Glauber dynamics of the Ising ferromagnet in a field on the diamond lattice

Every site of the diamond lattice (each site has 4 neighbours) has a spin + or −. A configuration's weight has a factor 5/3 per bond with equal spins and 3 per +. At rate 1 each site is redrawn given the rest. Bound the generator's least nonzero decay rate Δ, for all large periodic systems whose sides are multiples of 6 cells.

All bounds and ranges are rounded outwards (lower limits down, upper ones up). The percentage width comes from the printed bounds.

Dobrushin's bound. A one-site difference between two coupled copies heals at rate 1. It spreads to a neighbour no faster than its influence, the total variation by which it changes that neighbour's law. So Δ ≥ 1 − Σ influence. Throughout, outside neighbours are treated as independent, even if shared or adjacent, which only adds cases. A site's law, as one neighbour (the partner) changes, with one row for each value of its odds:
other neighbours | odds +:− without the partner | P(+) if the partner is +, − | influence
+++ | 125:9 | 625/652, 25/28 | 75/1141
++− | 5:1 | 25/28, 3/4 | 1/7
+−− | 9:5 | 3/4, 27/52 | 3/13
−−− | 81:125 | 27/52, 243/868 | 675/2821
With the largest influences rounded up, 1 − (4·0.2393) gives Δ ≥ 0.0428.

Pairs. Minus the generator is a sum H of projectors hₓ = 1 − (conditional average over site x), which commute unless adjacent, so H² ≥ H + Σ{h,h′} over bonds. Also {h,h′} ≥ −c(h + h′), with c the two sites' maximal correlation given the rest. The largest distinct values:
their odds without each other | joint weights | c²
81:125, 81:125 | [[6561,6075], [6075,15625]] | 0.05725
So the largest c equals the largest influence, and this gains nothing on Dobrushin.

The coefficient of h may depend on the other sites, which h leaves alone. An exact check shows {h,h′} + ah + a′h′ ≥ 0 with these a, listed by the site's odds without its partner, for partner +, −:
125:9 → 0.19, −0.01; 5:1 → 0.25, 0.04; 9:5 → 0.33, 0.11; 81:125 → 0.4, 0.19
Over its bonds, a site's a add up to 4·0.19 = 0.76 amid ++++; −0.01 + 3·0.25 = 0.74 amid +++−; 2·0.04 + 2·0.33 = 0.74 amid ++−−; 3·0.11 + 0.4 = 0.73 amid +−−−; 4·0.19 = 0.76 amid −−−−. The largest possible sum is 0.76, so Δ ≥ 0.24.

Clusters. A semidefinite program shares the products in H² among the bonds and the connected sets of k sites, so that each set's Σb{h,h′} + Σah is ≥ 0 for every boundary. Then Δ ≥ 1 − Σa, summed over the sets that contain a site.
k | shapes | boundary cases | Δ ≥ (each a constant) | Δ ≥ (each a depends on the neighbours) | unknowns in the latter | seconds
2 | 1 | 10 | 0.0428 | 0.278 | 8 | 0.02
3 | 1 | 40 | 0.0497 | 0.362 | 27 | 0.07
4 | 2 | 128 | 0.0887 | 0.466 | 50 | 0.9
5 | 3 | 519 | 0.149 | 0.568 | 105 | 23
Without the positive products of non-neighbours, k = 5 gives 0.324.

Upper bound. Δ ≤ ⟨H²⟩/⟨H⟩ for any test function. Take Σεₓuₓ, with u = 1, −1 on +, − and ε of one sign. With dₓ = hₓuₓ, the ratio is 1 + 2Σ_bonds Re(ε*ε′)⟨dd′⟩/Σ_sites |ε|²⟨d²⟩. Each average lies between its extremes over all boundary conditions of a surrounding patch:
patch | ⟨d²⟩ | ⟨dd′⟩ | Δ ≤
8 sites (0.01 s) | 0.203 to 0.662 | −0.125 to −0.015 | 0.910
10 sites (0.01 s) | 0.204 to 0.607 | −0.115 to −0.015 | 0.902
14 sites (0.02 s) | 0.208 to 0.498 | −0.0893 to −0.016 | 0.872
20 sites (0.3 s) | 0.211 to 0.372 | −0.0583 to −0.0165 | 0.823
Per cell, the last is 1 + (−8·0.0165)/(2·0.372). So 0.568 ≤ Δ ≤ 0.823, a width of 31% of the upper bound.